From DQG towards DQG+T1+T2, one inequality at a time: HPF with F–P–H at 135°, (5e, 5o)

The model geometry is Cs, with these bond lengths in Å: P–F 1.62; P–H 1.44. Angle: H–P–F 96°. From there the angle F–P–H is set to 135°. H is the Coulomb Hamiltonian of 5 electrons in the 5 natural orbitals of a ²A″ CASSCF/def2-SVP solution, with 10 inner orbitals (8 a′, 2 a″) kept full. This finite model is defined by its integrals in double precision, and its lower bounds say nothing about the continuum.

Orbitals (Cs labels; main atomic weights):
1 (a′): σ(P–F); F 2p 75%, P 3p 19%
2 (a′): σ(P–H); H 1s 48%, P 3p 45%
3 (a″): P 3pπ
4 (a′): σ*(P–H); P 3p 39%, H 1s 34%
5 (a′): σ*(P–F, P–H); P 3p 44%, H 1s 12%, non-valence 31%

The determinant Φ with occupations |22100⟩ and unpaired spins up lies at −440.4956 hartree. E is H's lowest doublet eigenvalue, in millihartree (mEh) from there, and −E will be called the correlation energy. Starting from the DQG lower bound, how much does each short violated inequality of type T1 or T2 buy?

Energy bounds are rounded outwards (lower ones down, upper ones up). The gaps and percentages that follow come from the printed numbers, and are rounded up where marked ≤.

⟨H⟩ is linear in the one- and two-electron density matrices (the moments), so its minimum under conditions that every state obeys is a lower bound, here certified in interval arithmetic. The minimizing moments are called the optimum. With annihilators a, occupations n = a†a and their total N, ⟨B†B⟩ ≥ 0 for any linear combination B of monomials aa (D), a†a† (Q) or a†a (G). For aaa (T1) or a†aa (T2), the three-electron terms cancel in ⟨B†B + BB†⟩ ≥ 0. With S_z = S = 1/2, the sum rules are ⟨X(N↑ − 3)⟩ = ⟨X(N↓ − 2)⟩ = ⟨XS₊⟩ = 0 for X = 1 or a†a.

Full CI (35 ²A″ functions) gives a state Ψ with the leading weights |22100⟩ 0.972, |20120⟩ 0.012, |02111⟩ 0.0049, |02102⟩ 0.0038, |20111⟩ 0.0030, |21110⟩ 0.0022 and occupations 1.978, 1.967, 1.000, 0.038, 0.017. Ψ proves E ≤ −41.0912 and is numerically exact, so a lower bound's gap to that is its own slack. DQG gives E ≥ −41.331, a gap of 0.58% of the correlation energy, and DQG+T1+T2 gives E ≥ −41.0913 (≤ 0.00025%, in 0.8 s). Each step below finds a few monomials that expose a violation in the last optimum, imposes the condition on all their combinations (a small block of its matrix), and minimizes again. Progress is given as a share of the way from DQG to DQG+T1+T2. Moments are uncertified, and those of the DQG optimum include the occupations 1.978, 1.967, 1.000, 0.038, 0.017.

Step 1. The optimum violates T1 on orbitals 1 [σ(P–F)] and 3 [P 3pπ]. For B = a₃↓a₃↑a₁↓ (braces are anticommutators), {B†, B} = n₁↓n₃↑n₃↓ + (1−n₁↓)(1−n₃↑)(1−n₃↓) = 1 − n₁↓ − n₃↑ − n₃↓ + n₁↓n₃↑ + n₁↓n₃↓ + n₃↑n₃↓ has the rounded mean 0.00000 in Ψ, but −0.00015 in that optimum. Then E ≥ −41.329, up by 0.002, and 0.8% of the way.

Step 2. The optimum violates T1 on orbitals 1 [σ(P–F)], 2 [σ(P–H)], 4 [σ*(P–H)] and 5 [σ*(P–F, P–H)]. Take B₁ = a₄↑a₁↓a₁↑ and B₂ = a₅↑a₂↓a₁↑.
rounded mean of | Ψ | after step 1
{B₁†, B₁} = n₁↑n₁↓n₄↑ + (1−n₁↑)(1−n₁↓)(1−n₄↑) = 1 − n₁↑ − n₁↓ − n₄↑ + n₁↑n₁↓ + n₁↑n₄↑ + n₁↓n₄↑ | 0.02125 | 0.02127
{B₂†, B₂} = n₁↑n₂↓n₅↑ + (1−n₁↑)(1−n₂↓)(1−n₅↑) | 0.00017 | 0.00000
{B₁†, B₂} = [n₁↑ + (1−n₁↑)]a†₁↓a†₄↑a₅↑a₂↓ = a†₁↓a†₄↑a₅↑a₂↓ | −0.00132 | −0.00206
In the last column B₂ has a mean square of about zero, which by Cauchy–Schwarz leaves no room for such a cross term. For B = B₁ + 7B₂, ⟨B†B + BB†⟩ = 0.02127 + 49×0.00000 − 14×0.00206 = −0.00757, against 0.01110 in Ψ. Then E ≥ −41.319, up by 0.010, and 5.0% of the way.

Step 3. The optimum violates T2 on orbitals 1 [σ(P–F)], 2 [σ(P–H)], 4 [σ*(P–H)] and 5 [σ*(P–F, P–H)]. Take B₁ = a†₂↑a₄↑a₁↓ and B₂ = a†₁↑a₅↑a₁↓.
rounded mean of | Ψ | after step 2
{B₁†, B₁} = n₁↓(1−n₂↑)n₄↑ + (1−n₁↓)n₂↑(1−n₄↑) = n₂↑ − n₁↓n₂↑ + n₁↓n₄↑ − n₂↑n₄↑ | 0.01986 | 0.01988
{B₂†, B₂} = (1−n₁↑)n₁↓n₅↑ + n₁↑(1−n₁↓)(1−n₅↑) | 0.00023 | 0.00007
{B₁†, B₂} = −[n₁↓ + (1−n₁↓)]a†₁↑a†₄↑a₅↑a₂↑ = −a†₁↑a†₄↑a₅↑a₂↑ | 0.00152 | 0.00199
In the last column the cross term's size exceeds the Cauchy–Schwarz limit √(0.01988×0.00007) = 0.00118. For B = B₁ − 7B₂, ⟨B†B + BB†⟩ = 0.01988 + 49×0.00007 − 14×0.00199 = −0.00455, against 0.00985 in Ψ. Then E ≥ −41.312, up by 0.007, and 7.9% of the way.

Step 4. The optimum violates T1 on orbitals 1 [σ(P–F)], 2 [σ(P–H)] and 3 [P 3pπ]. Take B₁ = a₃↓a₃↑a₂↑ and B₂ = a₃↓a₃↑a₁↑.
rounded mean of | Ψ | after step 3
{B₁†, B₁} = n₂↑n₃↑n₃↓ + (1−n₂↑)(1−n₃↑)(1−n₃↓) = 1 − n₂↑ − n₃↑ − n₃↓ + n₂↑n₃↑ + n₂↑n₃↓ + n₃↑n₃↓ | 0.00000 | −0.00001
{B₂†, B₂} = n₁↑n₃↑n₃↓ + (1−n₁↑)(1−n₃↑)(1−n₃↓) | 0.00000 | −0.00003
{B₁†, B₂} = [n₃↑n₃↓ − (1−n₃↑)(1−n₃↓)]a†₂↑a₁↑ = −(1 − n₃↑ − n₃↓)a†₂↑a₁↑ | 0.00000 | 0.00010
The last column's −0.00003 for B₂ is already impossible, and the cross term makes it worse. For B = B₁ − B₂, ⟨B†B + BB†⟩ = −0.00001 − 0.00003 − 2×0.00010 = −0.00024, against 0.00000 in Ψ. Then E ≥ −41.307, up by 0.005, and 10% of the way.

Step 5. The optimum violates T1 on orbitals 1 [σ(P–F)], 2 [σ(P–H)], 4 [σ*(P–H)] and 5 [σ*(P–F, P–H)]. Take B₁ = a₂↓a₂↑a₁↑, B₂ = a₄↓a₄↑a₁↑ and B₃ = a₅↓a₅↑a₁↑.
rounded mean of | Ψ | after step 4
{B₁†, B₁} = n₁↑n₂↑n₂↓ + (1−n₁↑)(1−n₂↑)(1−n₂↓) = 1 − n₁↑ − n₂↑ − n₂↓ + n₁↑n₂↑ + n₁↑n₂↓ + n₂↑n₂↓ | 0.97181 | 0.97203
{B₂†, B₂} = n₁↑n₄↑n₄↓ + (1−n₁↑)(1−n₄↑)(1−n₄↓) | 0.01547 | 0.01570
{B₃†, B₃} = n₁↑n₅↑n₅↓ + (1−n₁↑)(1−n₅↑)(1−n₅↓) | 0.00219 | 0.00248
{B₁†, B₂} = [n₁↑ + (1−n₁↑)]a†₂↑a†₂↓a₄↓a₄↑ = a†₂↑a†₂↓a₄↓a₄↑ | −0.10714 | −0.10840
{B₁†, B₃} = [n₁↑ + (1−n₁↑)]a†₂↑a†₂↓a₅↓a₅↑ = a†₂↑a†₂↓a₅↓a₅↑ | −0.01709 | −0.02190
{B₂†, B₃} = [n₁↑ + (1−n₁↑)]a†₄↑a†₄↓a₅↓a₅↑ = a†₄↑a†₄↓a₅↓a₅↑ | 0.00450 | 0.00530
For B = B₁ + 11B₂ − 14B₃, the last column gives ⟨B†B + BB†⟩ = 0.97203 + 121×0.01570 + 196×0.00248 − 22×0.10840 + 28×0.02190 − 308×0.00530 = −0.04619, against 0.00836 in Ψ. Then E ≥ −41.297, up by 0.010, and 14% of the way.

Step 6. The optimum violates T1 on orbitals 1 [σ(P–F)], 2 [σ(P–H)] and 4 [σ*(P–H)]. Take B₁ = a₂↓a₂↑a₁↑ and B₂ = a₄↓a₂↑a₁↑.
rounded mean of | Ψ | after step 5
{B₁†, B₁} = n₁↑n₂↑n₂↓ + (1−n₁↑)(1−n₂↑)(1−n₂↓) = 1 − n₁↑ − n₂↑ − n₂↓ + n₁↑n₂↑ + n₁↑n₂↓ + n₂↑n₂↓ | 0.97181 | 0.97186
{B₂†, B₂} = n₁↑n₂↑n₄↓ + (1−n₁↑)(1−n₂↑)(1−n₄↓) | 0.00039 | 0.00027
{B₁†, B₂} = [n₁↑n₂↑ − (1−n₁↑)(1−n₂↑)]a†₂↓a₄↓ = −(1 − n₁↑ − n₂↑)a†₂↓a₄↓ | −0.01886 | −0.01890
In the last column the cross term's size exceeds the Cauchy–Schwarz limit √(0.97186×0.00027) = 0.01620. For B = B₁ + 39B₂, ⟨B†B + BB†⟩ = 0.97186 + 1521×0.00027 − 78×0.01890 = −0.09167, against 0.09392 in Ψ. Then E ≥ −41.296, up by 0.001, and 15% of the way.

Step 7. The optimum violates T2 on orbitals 1 [σ(P–F)], 2 [σ(P–H)] and 3 [P 3pπ]. Take B₁ = a†₂↓a₃↓a₃↑ and B₂ = a†₁↓a₃↓a₃↑.
rounded mean of | Ψ | after step 6
{B₁†, B₁} = (1−n₂↓)n₃↑n₃↓ + n₂↓(1−n₃↑)(1−n₃↓) = n₂↓ − n₂↓n₃↑ − n₂↓n₃↓ + n₃↑n₃↓ | 0.00000 | 0.00005
{B₂†, B₂} = (1−n₁↓)n₃↑n₃↓ + n₁↓(1−n₃↑)(1−n₃↓) | 0.00000 | −0.00002
{B₁†, B₂} = −[n₃↑n₃↓ − (1−n₃↑)(1−n₃↓)]a†₁↓a₂↓ = (1 − n₃↑ − n₃↓)a†₁↓a₂↓ | 0.00000 | −0.00009
The last column's −0.00002 for B₂ is already impossible, and the cross term makes it worse. For B = B₁ + B₂, ⟨B†B + BB†⟩ = 0.00005 − 0.00002 − 2×0.00009 = −0.00015, against 0.00000 in Ψ. Then E ≥ −41.295, up by 0.001, and 15% of the way.

Step 8. The optimum violates T1 on orbitals 1 [σ(P–F)], 2 [σ(P–H)] and 5 [σ*(P–F, P–H)]. For B = a₅↓a₂↑a₁↑, {B†, B} = n₁↑n₂↑n₅↓ + (1−n₁↑)(1−n₂↑)(1−n₅↓) = 1 − n₁↑ − n₂↑ − n₅↓ + n₁↑n₂↑ + n₁↑n₅↓ + n₂↑n₅↓ has the mean 0.00006 in Ψ, but −0.00005 in that optimum. Then E ≥ −41.295, with no visible gain.

Some later steps, taken in the same way:
step | type | the block's lowest eigenvalue | E ≥ | of the way | gap over −E
10 | T1 | −0.000045 | −41.293 | 16% | 0.49%
15 | T2 | −0.000051 | −41.273 | 24% | 0.44%
20 | T1 | −0.000021 | −41.265 | 28% | 0.42%
30 | T1 | −0.000039 | −41.254 | 32% | 0.40%
40 | T1 | −0.000029 | −41.241 | 38% | 0.36%

At step 10, withdrawing the block of step 1, 2, 3, 4, 5, 6, 7 or 8 would cost under 0.001, 0.012, 0.007, 0.004, 0.012, 0.002, 0.001 or under 0.001 mEh. After step 40, the whole matrices still have an eigenvalue of −0.00020 in T1 and −0.00036 in T2.